Bounding an observable with 2-RDM conditions: 5 electrons in 6 orbitals of the radical [SiH3][Ga][SiH3] with its Ga–Si3 bond stretched to 3.70 Å

The radical GaH₆Si₂ (SMILES [SiH3][Ga][SiH3], with its heavy atoms numbered from the left), with its Ga–Si3 bond stretched from 2.60 to 3.70 Å. Its heavy atoms lie in the xy plane. Bond lengths in Å: Si1–Ga 2.60. We keep 5 electrons in 6 localized ROHF/def2-SVP orbitals of the doublet, and freeze the other 60. Filled in the mean field: 1 = σ(Si1–Ga), 2 = s(Ga). Half filled: 3 = sp(Si3). Empty: 4 = pz(Ga), 5 = p(Ga), 6 = σ*(Si1–Ga).

H = Σ h_pq E_pq + ½ Σ (pq|rs)(E_pq E_rs − δ_qr E_ps), where E_pq = a_p†a_q + b_p†b_q, and a and b annihilate up and down electrons. Our bounds are for this finite model, defined by these rounded integrals, with h_pq = h_qp, (pq|rs) = (qp|rs) = (rs|pq) and all others zero. Repulsion integrals under 6 were replaced by their mean field. All energies are in millihartree.
h11 = −1471, h22 = −1473, h33 = −996, h44 = −1182, h55 = −1172, h66 = −1037, h12 = −119, h13 = 1, h15 = −6, h16 = 71, h23 = 26, h25 = 39, h26 = 57, h35 = 72, h36 = −31, h56 = −18
(11|11) = 430, (11|22) = 241, (11|33) = 136, (11|44) = 251, (11|55) = 249, (11|66) = 333, (22|22) = 371, (22|33) = 194, (22|44) = 318, (22|55) = 317, (22|66) = 273, (33|33) = 387, (33|44) = 165, (33|55) = 188, (33|66) = 150, (44|44) = 321, (44|55) = 282, (44|66) = 259, (55|55) = 316, (55|66) = 257, (66|66) = 305
(12|12) = 14, (14|14) = 10, (15|15) = 10, (16|16) = 68, (23|23) = 17, (24|24) = 65, (25|25) = 63, (26|26) = 39, (35|35) = 17, (45|45) = 18, (46|46) = 15, (56|56) = 15
(11|12) = 31, (11|13) = 23, (11|15) = 6, (11|16) = 39, (11|23) = −18, (11|26) = −49, (11|35) = −19, (11|36) = 20, (22|16) = −56, (22|23) = −30, (22|25) = −12, (22|26) = 18, (22|35) = −24, (33|12) = −9, (33|13) = −24, (33|16) = −19, (33|23) = 40, (33|25) = −21, (33|26) = 14, (33|35) = 43, (33|36) = −16, (33|56) = −6, (44|12) = 15, (44|16) = −43, (44|23) = −27, (44|25) = −7, (44|26) = −9, (44|35) = −22, (55|12) = 15, (55|16) = −43, (55|23) = −20, (55|25) = −8, (55|26) = −11, (55|35) = −24, (66|12) = 17, (66|13) = 13, (66|23) = −21, (66|26) = −22, (66|35) = −19, (66|36) = 12
(12|16) = −8, (12|26) = −21, (13|16) = 9, (14|24) = 11, (14|46) = −11, (15|25) = 11, (15|56) = −11, (16|36) = 7, (23|25) = −14, (23|35) = 13, (24|34) = −12, (24|46) = −12, (25|35) = −9, (25|56) = −13, (26|36) = −8

We want two-sided bounds on A = n5, the number of electrons in p(Ga), in the lowest doublet. Which conditions matter for it? The variational 2-RDM (two-electron reduced density matrix) lower bound, or bootstrap, is a semidefinite program. Its unknowns are the one- and two-body moments (expectation values), and it minimizes ⟨H⟩ under conditions that the true state meets. The moments that it finds, the minimizer, need not be those of any state. They can be taken real, and averaged over spin rotations and the changes of orbitals' signs that leave H unchanged. For an open shell, averaging over rotations makes the program smaller but the bound weaker. We start with the sum rules ⟨N⟩ = 5, ⟨E_pq N⟩ = 5⟨E_pq⟩ and ⟨S²⟩ = ¾, and with ⟨O†O⟩ ≥ 0 for every O that removes two electrons (the P condition), adds two (Q) or moves one (G). To bound A, we minimize ⟨A⟩ or ⟨−A⟩ instead, with the ceiling ⟨H⟩ ≤ −4528.04, which is just above the energy of CISD (up to two electrons moved from 221000). We build several such CI states with the help of the exact eigenvector, and pick one with a small error. At each step we try further conditions, going on to larger ones, up to a limit, if none gains much. We shortlist them by their results, and from that list keep the cheapest that narrows the range at least half as much as the best. Tables also give the gain in the energy bound.

For orbital 1, say, n1 = E11, m1 = 2 − n1, q1 = n1 − 1, S1 is its spin, and z1, s1 and d1 project on zero, single and double occupation. A configuration lists the number of electrons in each orbital. We compare with a trial state, here the lowest doublet eigenvector, at −4528.499. Its main configurations, with their weights rounded down, are 221000 95.2%, 201200 1.2%, 201020 1.1%, 211010 0.87%, 021002 0.66%, 121010 0.13%. Numbers are computed in floating point unless they are called proved. Proved bounds are rounded outwards. Unproved energies and gains can be off by 1 in their last digit, as we round them so that they add up. Working uses the printed numbers, an expectation value given without working uses the unrounded moments, and a 0 may be a small number rounded.

The trial state has ⟨A⟩ = 0.0354. Adding λA to H, made Hermitian, would change its energy by λ⟨A⟩ − ½χλ² to second order, with χ = 0.358 per hartree. So actual states with a small extra energy g can shift ⟨A⟩ by about √(2χg). P, Q and G bound the energy by −4533.365, which is g = 5.325 below the ceiling, and that suggests a range of ±0.0617. Diagonalizing H + λA for all λ shows that actual doublet states within that g shift it by −0.0340 and +0.1005 at most.

Step 1. The range is 0.0055 to 0.1889, a width of 0.1834. We always look at the end that is further from the trial state's value. Here that is the upper end, the minimizer of ⟨−A⟩. We show a few of the moments, rounded, in units of 10⁻⁴. We mostly pick ones that differ a lot from the trial state's, or that A or a test below depends on.
moment | meaning | trial state | minimizer
n5 | electrons in p(Ga) | 354 | 1889
n4n5 | electrons in pz(Ga) times electrons in p(Ga) | 1 | 264
S2·S3 | spin correlation of s(Ga) and sp(Si3) | −47 | −621
S4·S5 | spin correlation of pz(Ga) and p(Ga) | 0 | 64
E21 | an electron from σ(Si1–Ga) to s(Ga) | 68 | 625
E53 | an electron from sp(Si3) to p(Ga) | −355 | −1962
E53m3 | an electron from sp(Si3) to p(Ga), times holes in sp(Si3) | −292 | −1434
Against the trial state, the minimizer changes the terms of H that move no electrons by +50.77. Among the others, it saves most on moving an electron from σ(Si1–Ga) to s(Ga) (−9.73), then an electron from s(Ga) to sp(Si3) (−8.24), then an electron from s(Ga) to p(Ga) (−7.18).

In the first two steps we search separately for broken equations ⟨[H, E_pq]⟩ = 0, and may reserve a numbered test for one of them, even if other kinds of test promise more. To find the other numbered tests, we scan thousands of simple inequalities at the minimizer, and pick a few that it breaks, favouring short ones with a large estimated gain.

(1) An eigenstate's energy doesn't change to first order when sp(Si3) is rotated into p(Ga), so ⟨[H, E53]⟩ = 0. We write out the commutator's largest terms, with the moments as plain numbers, and add the others last.
⟨[H, E53]⟩ = ⟨43 − 43 s3 − 69 E32E53 + 165 E53m3 + 75 E53 + 134 S3·S5 − 33.5 n5 + …⟩ = 43 − 43(0.9487) − 69(−0.4033) + 165(−0.1434) + 75(−0.1962) + 134(−0.0486) − 33.5(0.1889) + 8.32 ≈ −12.86, which is impossible.

(2) An orbital that is empty or doubly occupied acts as a spin ½ (Anderson's pseudospin), which adding a pair flips. W = ¼[(n4 − 1)(n5 − 1) + (E45² + E54²)] is a product of the pseudospins of pz(Ga) and p(Ga). It is ¼ or −¾ if neither is singly occupied, and otherwise 0. So W ≤ ¼(1 − s5).
⟨¼(1 − s5) − W⟩ = ⟨¼ n4 + ½ d5 − ¼ n4n5 − ½ E54²⟩ = ¼(384) + ½(199) − ¼(264) − ½(369) = −55, which is impossible. The trial state gives 1.

(3) The spin of p(Ga) can couple to pz(Ga) only while that holds one electron, and S4·S5 is −¾ in a singlet and ¼ in a triplet. So S4·S5 ≤ ¼ s4.
⟨¼ s4 − S4·S5⟩ = ¼(18) − 64 = −59.5, which is impossible. The trial state gives 0.

Erdahl's T1 condition is ⟨O†O + OO†⟩ ≥ 0 for any sum O of products of three annihilators. The three-body terms cancel. T2 is like T1, but for products of a creator followed by two annihilators. Braces limit O to some orbitals. Three sets in braces give the orbitals for each of O's three factors. Doublet or quartet limits O to that spin. We can ask that a few orbitals have a positive reduced density matrix, with only the electron numbers and spins that the other orbitals can complete. Its higher moments are new unknowns, shared with any other condition on those orbitals. The Brillouin conditions are ⟨[H, E_pq]⟩ = 0, which holds in any eigenstate. The stability condition is ⟨[O†, [H, O]]⟩ ≥ 0 for every combination O of the E_pq, which keeps N and S and so can't lower the energy.
A condition's cost is its number of Lagrange multipliers: one for an equation or inequality, and r(r + 1)/2 for each spin block with r rows, which makes 2034 for P, Q and G.
To search for good orbitals for a type of condition, we estimate the gains of many choices for the end that we look at, solve with up to three of the most promising, and list the best for that end. Other candidates may just take the orbitals of a numbered test. In all we solve with 17 conditions, and list 10.
condition | cost | energy gain | least ⟨A⟩ | greatest ⟨A⟩ | width
(2) alone | 1 | 0.087 | 0.0055 | 0.1852 | 0.1797
(1) alone | 1 | 0.000 | 0.0057 | 0.1817 | 0.1760
density matrix of {4,5} | 15 | 0.176 | 0.0055 | 0.1822 | 0.1767
Brillouin conditions | 15 | 0.000 | 0.0057 | 0.1775 | 0.1718
(3) for every choice of orbitals | 30 | 0.435 | 0.0058 | 0.1775 | 0.1717
quartet T2 on {1,2,6} | 45 | 0.752 | 0.0070 | 0.1706 | 0.1636
density matrix of {1,2,6} | 104 | 1.956 | 0.0086 | 0.1414 | 0.1328
T1 on {1,2,3,6} | 220 | 0.778 | 0.0072 | 0.1706 | 0.1634
T1 on {4}{1,2,3,5}{2,3,5,6} | 331 | 0.984 | 0.0067 | 0.1597 | 0.1530
stability condition | 666 | 0.000 | 0.0055 | 0.1889 | 0.1834
The Brillouin conditions close 0% of the energy gap, and 6% of the range. We keep the density matrix of {1,2,6}.

Step 2. We look at the upper end, the minimizer of ⟨−A⟩.
moment | meaning | trial state | minimizer
n5 | electrons in p(Ga) | 354 | 1414
z2 | s(Ga) empty | 260 | 398
S2·S3 | spin correlation of s(Ga) and sp(Si3) | −47 | −500
E21 | an electron from σ(Si1–Ga) to s(Ga) | 68 | 430
E32 | an electron from s(Ga) to sp(Si3) | 353 | 1461

(4) W = S2·S3 − 2 S2·S5 vanishes unless s(Ga) has an unpaired electron. If only orbital 3 has one too, W ≥ −¾, and if only 5 has, W ≥ −½. If both have, W is −¼ in the quartet and ¼ ± ½√7 in the doublets. So, rounding down, W ≥ −(9/8) s2.
⟨(9/8) s2 + S2·S3 − 2 S2·S5⟩ = (9/8)(478) + (−500) − 2(170) ≈ −302, which is impossible. The trial state gives 40.

(5) Let T = S2 + S3 + S6, the spin of s(Ga), sp(Si3) and σ*(Si1–Ga), and X = s3 − s2 − s6. If just 3 is singly occupied, X = 1 and a spin is left over, so T² ≥ ¾. Otherwise X ≤ 0. So T² ≥ ¾X.
⟨T² − ¾X⟩ = ⟨(3/2) s2 + (3/2) s6 + 2 S2·S3 + 2 S2·S6 + 2 S3·S6⟩ = (3/2)(478) + (3/2)(35) + 2(−500) + 2(−4) + 2(16) = −206.5, which is impossible. The trial state gives 89.

We solve with 13 conditions, and list 8.
condition | cost | energy gain | least ⟨A⟩ | greatest ⟨A⟩ | width
(5) alone | 1 | 0.045 | 0.0086 | 0.1397 | 0.1311
Brillouin conditions | 15 | 0.040 | 0.0089 | 0.1350 | 0.1261
density matrix of {2,3,6} | 104 | 0.334 | 0.0092 | 0.1294 | 0.1202
density matrix of {2,3,5} | 104 | 0.910 | 0.0102 | 0.1141 | 0.1039
(4) for every choice of orbitals | 120 | 0.236 | 0.0089 | 0.1299 | 0.1210
doublet T2 on {2,3}†{2,5}{2,3,5} | 136 | 0.232 | 0.0086 | 0.1304 | 0.1218
T1 on {4}{2,5}{1,3,5,6} | 148 | 0.358 | 0.0089 | 0.1254 | 0.1165
T1 on {2,3,4,5} | 220 | 0.300 | 0.0090 | 0.1282 | 0.1192
We keep the density matrix of {2,3,5}.

Step 3. We look at the upper end, the minimizer of ⟨−A⟩.
moment | meaning | trial state | minimizer
d4 | pz(Ga) doubly occupied | 139 | 154
n5 | electrons in p(Ga) | 354 | 1141
S3·S4 | spin correlation of sp(Si3) and pz(Ga) | 0 | 60
S3·S5 | spin correlation of sp(Si3) and p(Ga) | −46 | −298
E21 | an electron from σ(Si1–Ga) to s(Ga) | 68 | 383

(6) An odd number of electrons in sp(Si3) leaves a net spin. With Y = q3 and T = S3 − 2 S4, Y + 2Tz is odd, so its square is at least 1, and averaging over rotations gives 3Y² + 4T² ≥ 3.
⟨Y²⟩ = ⟨1 − s3⟩ = 10000 − 9728 = 272
⟨T²⟩ = ⟨¾ s3 + 3 s4 − 4 S3·S4⟩ = ¾(9728) + 3(14) − 4(60) = 7098
⟨3Y² + 4T² − 3⟩ = 3(272) + 4(7098) − 30000 = −792, which is impossible. The trial state gives 0.

(7) Let T = S4 + S6, the spin of pz(Ga) and σ*(Si1–Ga), and R = S − T. They must couple to spin ½, so T·S = ½(S² + T² − R²) is 0 if T² = 0, and otherwise has these ranges: T² = ¾, −¼ to ¾; T² = 2, −½ to 1. So T² − T·S ≥ 0.
⟨T·R⟩ = ⟨S1·S4 + S2·S4 + S3·S4 + S4·S5 + S1·S6 + S2·S6 + S3·S6 + S5·S6⟩ = 14 + 5 + 60 + 25 + (−4) + (−3) + (−18) + 19 = 98
With T·S = T² + T·R, ⟨T² − T·S⟩ = ⟨−T·R⟩ = −98, which is impossible. The trial state gives 2.5.

T2′ extends T2 by letting each of its two squares add its own single annihilators, on any of the same orbitals, to O.
We solve with 26 conditions, and list 10. From a long list like this one we also drop some at random, but never the best of all for that end.
condition | cost | energy gain | least ⟨A⟩ | greatest ⟨A⟩ | width
(7) alone | 1 | 0.062 | 0.0105 | 0.1127 | 0.1022
(6) alone | 1 | 0.042 | 0.0104 | 0.1137 | 0.1033
(7) for every choice of orbitals | 15 | 0.070 | 0.0106 | 0.1127 | 0.1021
Brillouin conditions | 15 | 0.053 | 0.0105 | 0.1096 | 0.0991
T1 on {1,2,3,5} | 220 | 0.083 | 0.0103 | 0.1102 | 0.0999
T1 on {1,2,3,5,6} | 875 | 0.367 | 0.0114 | 0.1020 | 0.0906
T2′ on {1,2,5,6}†{1,3}{2,3,6} | 1695 | 0.438 | 0.0118 | 0.1061 | 0.0943
T1 on {2,4,5}{1,2,3,4,5}{1,3,4,5,6} | 1960 | 0.378 | 0.0111 | 0.1013 | 0.0902
all of T1 | 2695 | 0.803 | 0.0129 | 0.0911 | 0.0782
T2 on {1,2,3,5,6}†{1,2,3}{3,5,6} | 4475 | 0.735 | 0.0128 | 0.0959 | 0.0831
We keep T1 on {1,2,3,5,6}.

Step 4. We look at the upper end, the minimizer of ⟨−A⟩.
moment | meaning | trial state | minimizer
d4 | pz(Ga) doubly occupied | 139 | 162
n5 | electrons in p(Ga) | 354 | 1020
S3·S4 | spin correlation of sp(Si3) and pz(Ga) | 0 | 38
S3·S5 | spin correlation of sp(Si3) and p(Ga) | −46 | −252
E21 | an electron from σ(Si1–Ga) to s(Ga) | 68 | 328

(8) An odd number of electrons in p(Ga) leaves a net spin. With Y = n5 − 1 and T = 2 S4 − S5, Y + 2Tz is odd, so 3Y² + 4T² ≥ 3.
⟨Y²⟩ = ⟨1 − n5 + 2 d5⟩ = 10000 − 1020 + 2(207) = 9394
⟨T²⟩ = ⟨3 s4 + ¾ s5 − 4 S4·S5⟩ = 3(14) + ¾(605) − 4(23) ≈ 404
⟨3Y² + 4T² − 3⟩ = 3(9394) + 4(404) − 30000 = −202, which is impossible. The trial state gives 0.

(9) While pz(Ga) holds one electron, the other orbitals have spin 0 or 1, to make ½ in all. Then S4·S = ½(S² + S4² − (S − S4)²) is ¾ or −¼. So S4·S ≤ ¾ s4.
⟨S4·S⟩ = ⟨¾ s4 + S1·S4 + S2·S4 + S3·S4 + S4·S5 + S4·S6⟩ = ¾(14) + 18 + 0 + 38 + 23 + 1 = 90.5
⟨¾ s4 − S4·S⟩ = ¾(14) − 90.5 = −80, which is impossible. The trial state gives 0.

A triangle inequality says that the probabilities of an occupation pattern on three spin orbitals and of its opposite have a nonnegative sum.
We solve with 15 conditions, and list 10.
condition | cost | energy gain | least ⟨A⟩ | greatest ⟨A⟩ | width
(8) alone | 1 | 0.002 | 0.0114 | 0.1016 | 0.0902
(9) alone | 1 | 0.056 | 0.0115 | 0.0999 | 0.0884
density matrix of {4,5} | 15 | 0.067 | 0.0114 | 0.1002 | 0.0888
Brillouin conditions | 15 | 0.036 | 0.0116 | 0.0986 | 0.0870
quartet T1 | 210 | 0.000 | 0.0114 | 0.1020 | 0.0906
T1 on {4}{2,5,6}{1,2,3,5,6} | 276 | 0.087 | 0.0115 | 0.0982 | 0.0867
all triangle inequalities | 440 | 0.007 | 0.0114 | 0.1014 | 0.0900
stability condition | 666 | 0.000 | 0.0114 | 0.1020 | 0.0906
density matrix of {1,2,3,6} | 846 | 0.833 | 0.0150 | 0.0811 | 0.0661
T1 on {1,2,3,4,5} | 875 | 0.063 | 0.0115 | 0.0998 | 0.0883
We keep the density matrix of {1,2,3,6}.

Step 5. We look at the upper end, the minimizer of ⟨−A⟩.
moment | meaning | trial state | minimizer
d4 | pz(Ga) doubly occupied | 139 | 148
n5 | electrons in p(Ga) | 354 | 811
S3·S5 | spin correlation of sp(Si3) and p(Ga) | −46 | −178
S4·S5 | spin correlation of pz(Ga) and p(Ga) | 0 | 17
E52² | a pair from s(Ga) to p(Ga) | −2069 | −2563

(10) W = 3 S2·S4 − 5 S4·S5 vanishes unless pz(Ga) has an unpaired electron. If only orbital 2 has one too, W ≥ −9/4, and if only 5 has, W ≥ −5/4. If both have, W is −½ in the quartet and −3 or 4 in the doublets. So W ≥ −3 s4.
⟨3 s4 + 3 S2·S4 − 5 S4·S5⟩ = 3(7) + 3(1) − 5(17) = −61, which is impossible. The trial state gives 0.

We solve with 15 conditions, and list 10.
condition | cost | energy gain | least ⟨A⟩ | greatest ⟨A⟩ | width
(10) alone | 1 | 0.016 | 0.0150 | 0.0805 | 0.0655
Brillouin conditions | 15 | 0.008 | 0.0152 | 0.0797 | 0.0645
(10) for every choice of orbitals | 120 | 0.016 | 0.0150 | 0.0804 | 0.0654
T2′ on {4,6}†{5,6}{3,4,6} | 520 | 0.036 | 0.0150 | 0.0799 | 0.0649
density matrices of {1,4,5,6} and {2,4,5,6} | 1692 | 0.229 | 0.0158 | 0.0735 | 0.0577
all of T1 | 2695 | 0.200 | 0.0158 | 0.0761 | 0.0603
T2′ on {4,5,6}†{1,5,6}{1,3,4,5} | 2863 | 0.086 | 0.0152 | 0.0784 | 0.0632
quartet T2 | 4095 | 0.226 | 0.0161 | 0.0755 | 0.0594
doublet T2 on {2,4,5,6}†{1,2,3,5,6}{2,3,4,5,6} | 9316 | 0.263 | 0.0161 | 0.0751 | 0.0590
T2′ on {2,3,4,5,6} | 10455 | 0.405 | 0.0167 | 0.0700 | 0.0533
We keep the density matrices of {1,4,5,6} and {2,4,5,6}.

For comparison, we add whole conditions to P, Q and G in place of ours.
condition | cost | energy gap | width | width with the Brillouin conditions too
all of T1 | 2695 | 2.265 | 0.1074 | 0.1021
all of T2′ | 30201 | 0.103 | 0.0414 | 0.0405

For the member of the multiplet with Sz = S, which S₊ annihilates, instead of the average over rotations, P, Q and G alone would cost 5772 and leave an energy gap of 2.171.

For the conditions that we kept, the Lagrange multipliers write A and −A as constants plus terms with nonnegative expectation values (sum-of-squares certificates, too long to print). Rounding them and the trial state, checking in exact arithmetic and rounding the result outwards proves 0.0157 ≤ ⟨A⟩ ≤ 0.0735.